A spin-6 Bose gas with collision energies 5, 0, 3, 7, 1, 5, 4: bounds for all particle numbers

N bosons of spin f = 6 share one spatial mode, so each has 13 states. With n_F the number of pairs of total spin F = 0, 2, 4, 6, 8, 10, 12,
H = 5 n₀ + 3 n₄ + 7 n₆ + n₈ + 5 n₁₀ + 4 n₁₂.
Bound the ground-state energy E_N for every N, and the energy per pair e = lim 2E_N/N².

After allowing for any numerical error, bounds are rounded outwards (lower ones down, upper ones up), and the certificate's constant and x_F terms down. Gaps and percentages come from the printed numbers, and pair fractions are rounded to sum to 1.

The energy per pair is linear in the fractions x_F of pairs with each F, and any condensate bounds it from above. In one Zeeman state the x_F are squared Clebsch–Gordan coefficients, and the energies are about 4 for |6⟩, 4.478 for |5⟩, 3.237 for |4⟩, 4.439 for |3⟩, 3.964 for |2⟩, 3.422 for |1⟩ and 3.697 for |0⟩. The lowest has x = (0, 0, 0, 0, 45/133, 110/437, 66/161). Among all superpositions of two Zeeman states, the following have the two lowest interior minima. The state √p |4⟩ + √(1 − p) |−4⟩ has at most (9901/3059) p² + (9901/3059) (1 − p)² + 5.5747 p(1 − p), which is at most 3.013 at p = 1/2. The state √p |6⟩ + √(1 − p) |−6⟩ has at most 4 p² + 4 (1 − p)² + 4.2345 p(1 − p), which is at most 3.059 at p = 1/2. Varying all 13 amplitudes gives e ≤ 2.876, with x ≈ (0.010, 0.189, 0.024, 0.084, 0.258, 0.166, 0.269).

For k = 1, …, 12, the rank-k multipole's square, N + 2 Σ R_k(F) n_F with the 6j symbol R_k(F) = 13{6 6 F; 6 6 k}, isn't negative. So G_k = Σ R_k(F) x_F ≥ −1/(N − 1), which tends to 0. Minimizing over the x_F under such conditions bounds e from below. Start from e ≥ 0 at x₂ = 1, and each time impose the violated one that gains most. Only the closest runners-up are named, and bounds come from the unrounded minima.
1. G₁ = (−42 x₀ − 39 x₂ − 32 x₄ − 21 x₆ − 6 x₈ + 13 x₁₀ + 36 x₁₂)/42 is −13/14 there. Imposing G₁ ≥ 0 gives e ≥ 1.428, at x₈ = 6/7 and x₁₂ = 1/7. In its place, G₃ (which was −0.60) would give 0.760, G₁₀ (which was −0.36) would give 0.741 and G₆ (which was −0.14) would give 0.600.
2. G₆ = (14212 x₀ − 1938 x₂ − 3800 x₄ + 5253 x₆ − 4710 x₈ + 5797 x₁₀ + 484 x₁₂)/14212 is −0.279 there. Imposing G₆ ≥ 0 gives e ≥ 2.295, at x₀ ≈ 0.0418, x₂ ≈ 0.4365 and x₁₂ ≈ 0.5217. In its place, G₅ (which was −0.14) would give 2.104 and G₂ (which was −0.32) would give 1.632.
3. G₃ = (−308 x₀ − 184 x₂ + 19 x₄ + 140 x₆ + 58 x₈ − 132 x₁₀ + 121 x₁₂)/308 is −0.0976 there. Imposing G₃ ≥ 0 gives e ≥ 2.465, at x₀ ≈ 0.129, x₂ ≈ 0.139, x₈ ≈ 0.369 and x₁₂ ≈ 0.363. In its place, G₁₀ (which was −0.11) would give 2.376.
4. G₁₁ = (−208012 x₀ + 100947 x₄ + 42504 x₆ + 5566 x₈ + 208 x₁₀ + x₁₂)/208012 is −0.119 there. Imposing G₁₁ ≥ 0 gives e ≥ 2.654, at x₀ ≈ 0.012, x₂ ≈ 0.383, x₆ ≈ 0.059 and x₁₂ ≈ 0.546. In its place, G₅ (which was −0.18) would give 2.618.
5. G₈ = (49742 x₀ − 23902 x₂ + 17461 x₄ − 16485 x₆ + 18657 x₈ + 6193 x₁₀ + 121 x₁₂)/49742 is −0.190 there. Imposing G₈ ≥ 0 gives e ≥ 2.763, at x₀ ≈ 0.023, x₂ ≈ 0.219, x₆ ≈ 0.081, x₈ ≈ 0.248, x₁₀ ≈ 0.119 and x₁₂ ≈ 0.310. In its place, G₁₀ (which was −0.10) would give 2.750.
6. G₅ = (−5236 x₀ − 578 x₂ + 2320 x₄ − 903 x₆ − 930 x₈ + 1749 x₁₀ + 484 x₁₂)/5236 is −0.037 there. Imposing G₅ ≥ 0 gives e ≥ 2.776, at x₀ ≈ 0.014, x₂ ≈ 0.212, x₆ ≈ 0.040, x₈ ≈ 0.218, x₁₀ ≈ 0.147 and x₁₂ ≈ 0.369.
7. G₁₀ = (624036 x₀ − 222870 x₂ − 20976 x₄ + 254541 x₆ + 77694 x₈ + 4981 x₁₀ + 36 x₁₂)/624036 is −0.0171 there. Imposing G₁₀ ≥ 0 gives e ≥ 2.797, at x₀ ≈ 0.015, x₂ ≈ 0.182, x₆ ≈ 0.039, x₈ ≈ 0.260, x₁₀ ≈ 0.172 and x₁₂ ≈ 0.332.
All 12 now hold. As Σ x_F = 1,
5 x₀ + 3 x₄ + 7 x₆ + x₈ + 5 x₁₀ + 4 x₁₂ ≥ 2.797 + 6.646 G₆ + 2.19 G₃ + 2.246 G₁₁ + 1.252 G₅ + 1.245 G₁₀ + 0.242 x₄,
so for every N, 2.797 N(N − 1) − 13.579 N ≤ 2E_N ≤ 2.876 N(N − 1). This certificate is rounded.

Unrounded, the best condensate has, for k ≤ 8, G₁ ≈ 0, G₂ ≈ 0.14, G₃ ≈ 0, G₄ ≈ 0.19, G₅ ≈ 0, G₆ ≈ 0.00031, G₇ ≈ 0.12, G₈ ≈ 0.018. With its energy rounded up to 2.876, the excess of 0.079 over 2.797 comes from the certificate's terms (multiplier times value in the unrounded state), led by 2.246·0.0259 for G₁₁ (74%), 1.245·0.00944 for G₁₀ (15%), 0.242·0.0239 for x₄ (7%) and 6.646·0.000314 for G₆ (3%). The other 1% is rounding.

Any q of the bosons have at least the q-particle ground energy, so that energy per pair also bounds e. It can be taken for the plain H, or after subtracting the best multiples of the G_k.
q | levels | e ≥, plain | e ≥, with G_k | gap | time
2 | 7 | 0.000 | 2.797 | 8.6% | 2 ms
3 | 25 | 1.246 | 2.797 | 8.6% | 0.2 s
4 | 86 | 1.246 | 2.797 | 8.6% | 0.4 s
6 | 676 | 2.025 | 2.799 | 8.4% | 2 s
Gaps are shares of 345/91 − 2.876, the gain over the mean pair energy. So 2.799 ≤ e ≤ 2.876, with the lower bound from the row q = 6, whose own certificate isn't printed. With the energy capped at that upper bound, the linear program proves that the optimal condensate has a spin per boson, √(42 G₁), of at most 2.98.

At finite N, the bounds on E_N are:
N | ≥ (same certificate) | ≥ (linear program at this N) | ≤ (diagonalization) | ≤ (condensate)
4 | −10.4 | 4.5 | 7.5 | 17.3
5 | −6.0 | 10.1 | 18.9 | 28.8
6 | 1.2 | 18.8 | 30.4 | 43.2
8 | 24.0 | 42.8 | 61.2 | 80.6
9 | 39.5 | 58.1 | 84.2 | 103.6